Bounding an observable with 2-RDM conditions: 8 electrons in 6 orbitals of the molecule C=C=C(C)S with its S–H11 bond stretched to 1.70 Å

The molecule C₄H₆S (SMILES C=C=C(C)S, with its heavy atoms numbered from the left), with its S–H11 bond stretched from 1.33 to 1.70 Å. Bond lengths in Å: C3–S 1.80. We keep 8 electrons in 6 atom-centred combinations of RHF/6-31G orbitals, and freeze the other 38. They are 1 = sp(C3→S), 2 = sp(S→C3), 3 = s(S), 4 = sp(S→H11), 5 = s(H11), 6 = p(S).

H = Σ h_pq E_pq + ½ Σ (pq|rs)(E_pq E_rs − δ_qr E_ps), where E_pq = a_p†a_q + b_p†b_q, and a and b annihilate up and down electrons. Our bounds are for this finite model, defined by these rounded integrals, with h_pq = h_qp, (pq|rs) = (qp|rs) = (rs|pq) and all others zero. Repulsion integrals under 4 were replaced by their mean field. All energies are in millihartree.
h11 = −2693, h22 = −3352, h33 = −3502, h44 = −3312, h55 = −2396, h66 = −3117, h12 = −397, h13 = −105, h14 = −41, h23 = −245, h24 = −99, h25 = −33, h34 = −194, h35 = −75, h45 = −165
(11|11) = 777, (11|22) = 407, (11|33) = 280, (11|44) = 310, (11|55) = 217, (11|66) = 306, (22|22) = 567, (22|33) = 463, (22|44) = 475, (22|55) = 274, (22|66) = 448, (33|33) = 570, (33|44) = 468, (33|55) = 253, (33|66) = 458, (44|44) = 543, (44|55) = 342, (44|66) = 439, (55|55) = 730, (55|66) = 267, (66|66) = 463
(12|12) = 13, (13|13) = 5, (23|23) = 64, (24|24) = 47, (26|26) = 40, (34|34) = 77, (36|36) = 86, (45|45) = 8, (46|46) = 35
(11|12) = 16, (11|13) = −38, (11|14) = −8, (11|15) = −6, (11|23) = 57, (11|24) = 19, (11|34) = −7, (22|12) = 25, (22|23) = 57, (22|24) = 17, (22|34) = 7, (22|35) = 5, (22|45) = −9, (33|12) = −6, (33|13) = 17, (33|23) = −18, (33|24) = −28, (33|25) = 4, (33|34) = −16, (33|35) = 12, (33|45) = −16, (44|12) = 5, (44|13) = 6, (44|23) = 15, (44|24) = 20, (44|34) = 50, (55|14) = 5, (55|23) = −4, (55|24) = 21, (55|34) = 52, (55|35) = −26, (55|45) = 8, (66|12) = 7, (66|13) = 5, (66|23) = 24, (66|24) = 6, (66|34) = 18, (66|35) = 5, (66|45) = −6
(12|23) = 14, (12|24) = 5, (12|34) = −4, (13|23) = −11, (13|24) = −5, (14|23) = −4, (16|36) = 4, (23|24) = 8, (23|34) = −25, (24|34) = 19, (24|35) = −4, (24|45) = 5, (26|36) = 27, (26|46) = 9, (34|35) = −10, (34|45) = 10, (36|46) = 21

We want two-sided bounds on A = E41, the bond order between sp(C3→S) and sp(S→H11), in the lowest singlet. Which conditions matter for it? The variational 2-RDM (two-electron reduced density matrix) lower bound, or bootstrap, is a semidefinite program. Its unknowns are the one- and two-body moments (expectation values), and it minimizes ⟨H⟩ under conditions that the true state meets. The moments that it finds, the minimizer, need not be those of any state. They can be taken real, and averaged over spin rotations and the changes of orbitals' signs that leave H unchanged. We start with the sum rules ⟨N⟩ = 8, ⟨E_pq N⟩ = 8⟨E_pq⟩ and ⟨S²⟩ = 0, and with ⟨O†O⟩ ≥ 0 for every O that removes two electrons (the P condition), adds two (Q) or moves one (G). To bound A, we minimize ⟨A⟩ or ⟨−A⟩ instead, with the ceiling ⟨H⟩ ≤ −15547.68, which is just above the energy of the trial state. At each step we try further conditions, going on to larger ones, up to a limit, if none gains much. We shortlist them by their results, and from that list keep the cheapest that narrows the range at least two thirds as much as the best. Tables also give the gain in the energy bound.

For orbital 1, say, n1 = E11, q1 = n1 − 1, S1 is its spin, and z1 and s1 project on zero and single occupation. A configuration lists the number of electrons in each orbital. We compare with a trial state, here the lowest singlet eigenvector, at −15547.683. Its main configurations, with their weights rounded down, are 112112 39.5%, 022112 13.7%, 202112 13.0%, 112202 11.9%, 112022 7.3%, 202202 4.4%. Numbers are computed in floating point unless they are called proved. Proved bounds are rounded outwards. Unproved energies and gains can be off by 1 in their last digit, as we round them so that they add up. Working uses the printed numbers, an expectation value given without working uses the unrounded moments, and a 0 may be a small number rounded.

The trial state has ⟨A⟩ = 0.0207. Adding λA to H, made Hermitian, would change its energy by λ⟨A⟩ − ½χλ² to second order, with χ = 0.911 per hartree. So actual states with a small extra energy g can shift ⟨A⟩ by about √(2χg). P, Q and G bound the energy by −15549.264, which is g = 1.584 below the ceiling, and that suggests a range of ±0.0537. Diagonalizing H + λA for all λ shows that actual singlet states within that g shift it by −0.0537 and +0.0537 at most.

Step 1. The range is −0.0324 to 0.0750, a width of 0.1074. We always look at the end that is further from the trial state's value. Here that is the upper end, the minimizer of ⟨−A⟩. We show a few of the moments, rounded, in units of 10⁻⁴. We mostly pick ones that differ a lot from the trial state's, or that A or a test below depends on.
moment | meaning | trial state | minimizer
S1·S4 | spin correlation of sp(C3→S) and sp(S→H11) | −123 | −256
S1·S5 | spin correlation of sp(C3→S) and s(H11) | 92 | 203
S2·S4 | spin correlation of sp(S→C3) and sp(S→H11) | 106 | 232
S2·S5 | spin correlation of sp(S→C3) and s(H11) | −128 | −281
E23 | an electron from s(S) to sp(S→C3) | 43 | 105
E41 | an electron from sp(C3→S) to sp(S→H11) | 207 | 750
E52 | an electron from sp(S→C3) to s(H11) | −168 | −636
Against the trial state, the minimizer changes the terms of H that move no electrons by −2.40. Among the others, it saves most on moving an electron from sp(C3→S) to sp(S→H11) (−4.65), then an electron from s(S) to sp(S→C3) (−1.81).

In the first two steps we search separately for broken equations ⟨[H, E_pq]⟩ = 0, and may reserve a numbered test for one of them, even if other kinds of test promise more. To find the other numbered tests, we scan thousands of simple inequalities at the minimizer, and pick a few that it breaks, favouring short ones with a large estimated gain. For contrast, we sometimes add one that it meets.

(1) An eigenstate's energy doesn't change to first order when sp(S→H11) is rotated into sp(S→C3), so ⟨[H, E24]⟩ = 0. We write out the commutator's largest terms, with the moments as plain numbers, and add the others last.
⟨[H, E24]⟩ = ⟨54 E21 − 343 E41 − 25 E54 − 20 s4 + 208 E52 + 17 s2 − 19 q1q2 + …⟩ = 54(0.9711) − 343(0.075) − 25(0.918) − 20(0.668) + 208(−0.0636) + 17(0.5955) − 19(−0.3963) + (−23.46) ≈ −28.63, which is impossible.

(2) X = q4 + q5, the electrons in sp(S→H11) and s(H11) less 2, takes integer values, so X² ≥ X.
⟨X⟩ = ⟨q4 + q5⟩ = 835 + (−669) = 166
⟨X²⟩ = ⟨2 − s4 − s5 + 2 q4q5⟩ = 20000 − 6680 − 6764 + 2(−3186) = 184
⟨½X(X − 1)⟩ = ½(184) − ½(166) = 9, so it holds. The trial state gives 25.2.

Erdahl's T1 condition is ⟨O†O + OO†⟩ ≥ 0 for any sum O of products of three annihilators. The three-body terms cancel. T2 is like T1, but for products of a creator followed by two annihilators. Braces limit O to some orbitals. Three sets in braces give the orbitals for each of O's three factors. Doublet or quartet limits O to that spin. The Brillouin conditions are ⟨[H, E_pq]⟩ = 0, which holds in any eigenstate. The stability condition is ⟨[O†, [H, O]]⟩ ≥ 0 for every combination O of the E_pq, which keeps N and S and so can't lower the energy.
A condition's cost is its number of Lagrange multipliers: one for an equation or inequality, and r(r + 1)/2 for each spin block with r rows, which makes 2034 for P, Q and G.
To search for good orbitals for a type of condition, we estimate the gains of many choices for the end that we look at, solve with up to three of the most promising, and list the best for that end. Other candidates may just take the orbitals of a numbered test. In all we solve with 8 conditions, and list 6.
condition | cost | energy gain | least ⟨A⟩ | greatest ⟨A⟩ | width
(1) alone | 1 | 0.000 | 0.0033 | 0.0399 | 0.0366
(2) for every choice of orbitals | 15 | 0.000 | −0.0324 | 0.0750 | 0.1074
Brillouin conditions | 15 | 0.000 | 0.0131 | 0.0293 | 0.0162
quartet T2 on {1,2,5} | 45 | 0.110 | −0.0311 | 0.0735 | 0.1046
T1 on {1,2}{1,2,5}{2,4,5} | 146 | 0.068 | −0.0310 | 0.0740 | 0.1050
stability condition | 666 | 0.000 | −0.0324 | 0.0750 | 0.1074
The Brillouin conditions close 0% of the energy gap, but 85% of the range. We keep (1) alone.

Step 2. We look at the upper end, the minimizer of ⟨−A⟩. The unit is now 10⁻⁵.
moment | meaning | trial state | minimizer
z6 | p(S) empty | 45 | 89
S2·S5 | spin correlation of sp(S→C3) and s(H11) | −1283 | −2727
E23 | an electron from s(S) to sp(S→C3) | 429 | 2607
E41 | an electron from sp(C3→S) to sp(S→H11) | 2069 | 3995
E43 | an electron from s(S) to sp(S→H11) | 2658 | −209

(3) An eigenstate's energy doesn't change to first order when s(S) is rotated into sp(S→H11), so ⟨[H, E43]⟩ = 0.
⟨[H, E43]⟩ = ⟨−147 + 58 E54 + 50 s4 − 52 q4q5 + 174 E42 + 26 E54n5 + 147 q4 + …⟩ = −147 + 58(0.9163) + 50(0.67605) − 52(−0.31353) + 174(0.06941) + 26(0.41666) + 147(0.06686) + (−5.865) ≈ −16.875, which is impossible.

(4) An odd number of electrons in s(H11) leaves a net spin. With Y = q5 and T = S5 + 2 S6, Y + 2Tz is odd, so its square is at least 1, and averaging over rotations gives 3Y² + 4T² ≥ 3.
⟨Y²⟩ = ⟨1 − s5⟩ = 100000 − 68113 = 31887
⟨T²⟩ = ⟨¾ s5 + 3 s6 + 4 S5·S6⟩ = ¾(68113) + 3(4) + 4(−16) ≈ 51033
⟨3Y² + 4T² − 3⟩ = 3(31887) + 4(51033) − 300000 = −207, which is impossible. The trial state gives 0.

T2′ extends T2 by letting each of its two squares add its own single annihilators, on any of the same orbitals, to O. We can ask that a few orbitals have a positive reduced density matrix, with only the electron numbers and spins that the other orbitals can complete. Its higher moments are new unknowns, shared with any other condition on those orbitals.
We solve with 15 conditions, and list 8.
condition | cost | energy gain | least ⟨A⟩ | greatest ⟨A⟩ | width
(4) alone | 1 | 0.011 | 0.0034 | 0.0399 | 0.0365
(3) alone | 1 | 0.000 | 0.0064 | 0.0364 | 0.0300
Brillouin conditions | 15 | 0.000 | 0.0131 | 0.0293 | 0.0162
(4) for every choice of orbitals | 30 | 0.014 | 0.0034 | 0.0399 | 0.0365
T1 on {1,2,4,5} | 220 | 0.098 | 0.0039 | 0.0393 | 0.0354
density matrix of {1,2,4,5} | 507 | 0.990 | 0.0099 | 0.0321 | 0.0222
T2′ on {1,3,4}†{1}{1,2,4,5} | 541 | 0.255 | 0.0045 | 0.0381 | 0.0336
T2′ on {1,2,4} | 606 | 0.181 | 0.0038 | 0.0386 | 0.0348
We keep the Brillouin conditions.

Step 3. We look at the upper end, the minimizer of ⟨−A⟩.
moment | meaning | trial state | minimizer
z6 | p(S) empty | 45 | 97
S2·S4 | spin correlation of sp(S→C3) and sp(S→H11) | 1057 | 2380
S2·S5 | spin correlation of sp(S→C3) and s(H11) | −1283 | −2706
S3·S6 | spin correlation of s(S) and p(S) | 0 | 7
E41 | an electron from sp(C3→S) to sp(S→H11) | 2069 | 2934

(5) The spin of s(S) can couple to p(S) only while that holds one electron, and S3·S6 is −¾ in a singlet and ¼ in a triplet. So S3·S6 ≤ ¼ s6.
⟨¼ s6 − S3·S6⟩ = ¼(4) − 7 = −6, which is impossible. The trial state gives 0.

(6) The spin of p(S) can't pair fully with sp(S→H11) and s(H11) at once. They have spin j ≤ 1, and its product with a spin ½ is at least −(j + 1)/2. So S6·(S4 + S5) ≥ −s6.
⟨s6 + S4·S6 + S5·S6⟩ = 4 + (−7) + (−13) = −16, which is impossible. The trial state gives 0.

We solve with 14 conditions, and list 8.
condition | cost | energy gain | least ⟨A⟩ | greatest ⟨A⟩ | width
density matrix of {3,6} | 15 | 0.002 | 0.0131 | 0.0293 | 0.0162
density matrix of {4,5,6} | 91 | 0.016 | 0.0131 | 0.0293 | 0.0162
T1 on {1,2,4,5} | 220 | 0.100 | 0.0134 | 0.0289 | 0.0155
T2 on {2,4}†{2,4}{1,2,5} | 308 | 0.216 | 0.0138 | 0.0290 | 0.0152
stability condition | 666 | 0.000 | 0.0131 | 0.0293 | 0.0162
T2′ on {1,2,3,5}†{1,2,5}{1,2,5} | 1068 | 0.400 | 0.0142 | 0.0284 | 0.0142
T2 on {1,2,3,4}†{2,4,5}{1,2,4,5} | 2130 | 0.581 | 0.0148 | 0.0276 | 0.0128
all of T1 | 2695 | 0.903 | 0.0157 | 0.0261 | 0.0104
We keep all of T1.

Step 4. We look at the upper end, the minimizer of ⟨−A⟩.
moment | meaning | trial state | minimizer
z6 | p(S) empty | 45 | 101
S2·S4 | spin correlation of sp(S→C3) and sp(S→H11) | 1057 | 1447
S2·S5 | spin correlation of sp(S→C3) and s(H11) | −1283 | −1706
S2·S6 | spin correlation of sp(S→C3) and p(S) | 0 | 9
E41 | an electron from sp(C3→S) to sp(S→H11) | 2069 | 2606

(7) The spin of sp(S→C3) can couple to p(S) only while that holds one electron. So S2·S6 ≤ ¼ s6.
⟨¼ s6 − S2·S6⟩ = ¼(17) − 9 = −4.75, which is impossible. The trial state gives 0.

(8) W = 2 S5·S6 + S4·S6 vanishes unless p(S) has an unpaired electron. If only orbital 5 has one too, W ≥ −3/2, and if only 4 has, W ≥ −¾. If both have, W is ¾ in the quartet and −¾ ± ½√3 in the doublets. So, rounding down, W ≥ −(13/8) s6.
⟨(13/8) s6 + 2 S5·S6 + S4·S6⟩ = (13/8)(17) + 2(−22) + (−13) ≈ −29.4, which is impossible. The trial state gives 0.

We solve with 14 conditions, and list 9.
condition | cost | energy gain | least ⟨A⟩ | greatest ⟨A⟩ | width
(7) alone | 1 | 0.001 | 0.0157 | 0.0260 | 0.0103
(8) alone | 1 | 0.002 | 0.0157 | 0.0260 | 0.0103
density matrix of {2,6} | 15 | 0.001 | 0.0157 | 0.0260 | 0.0103
T2′ on {5,6} | 81 | 0.001 | 0.0157 | 0.0260 | 0.0103
stability condition | 666 | 0.000 | 0.0157 | 0.0261 | 0.0104
T1 on {1,2,3,5,6} | 875 | 0.000 | 0.0157 | 0.0261 | 0.0104
density matrices of {1,2,3,4} and {1,2,3,5} | 1014 | 0.531 | 0.0185 | 0.0230 | 0.0045
doublet T2 on {1,2,4}†{1,2,4,5}{1,2,4,5} | 1176 | 0.055 | 0.0160 | 0.0256 | 0.0096
T2′ on {1,2,3,4,5}†{1,2,4}{1,2,4,5} | 4120 | 0.488 | 0.0181 | 0.0233 | 0.0052
We keep the density matrices of {1,2,3,4} and {1,2,3,5}.

For comparison, we add whole conditions to P, Q and G in place of ours.
condition | cost | energy gap | width | width with the Brillouin conditions too
all of T1 | 2695 | 0.678 | 0.0705 | 0.0103
all of T2′ | 30201 | 0.006 | 0.0083 | 0.0011

For the conditions that we kept, the Lagrange multipliers write A and −A as constants plus terms with nonnegative expectation values (sum-of-squares certificates, too long to print). Rounding them and the trial state, checking in exact arithmetic and rounding the result outwards proves 0.0184 ≤ ⟨A⟩ ≤ 0.0230.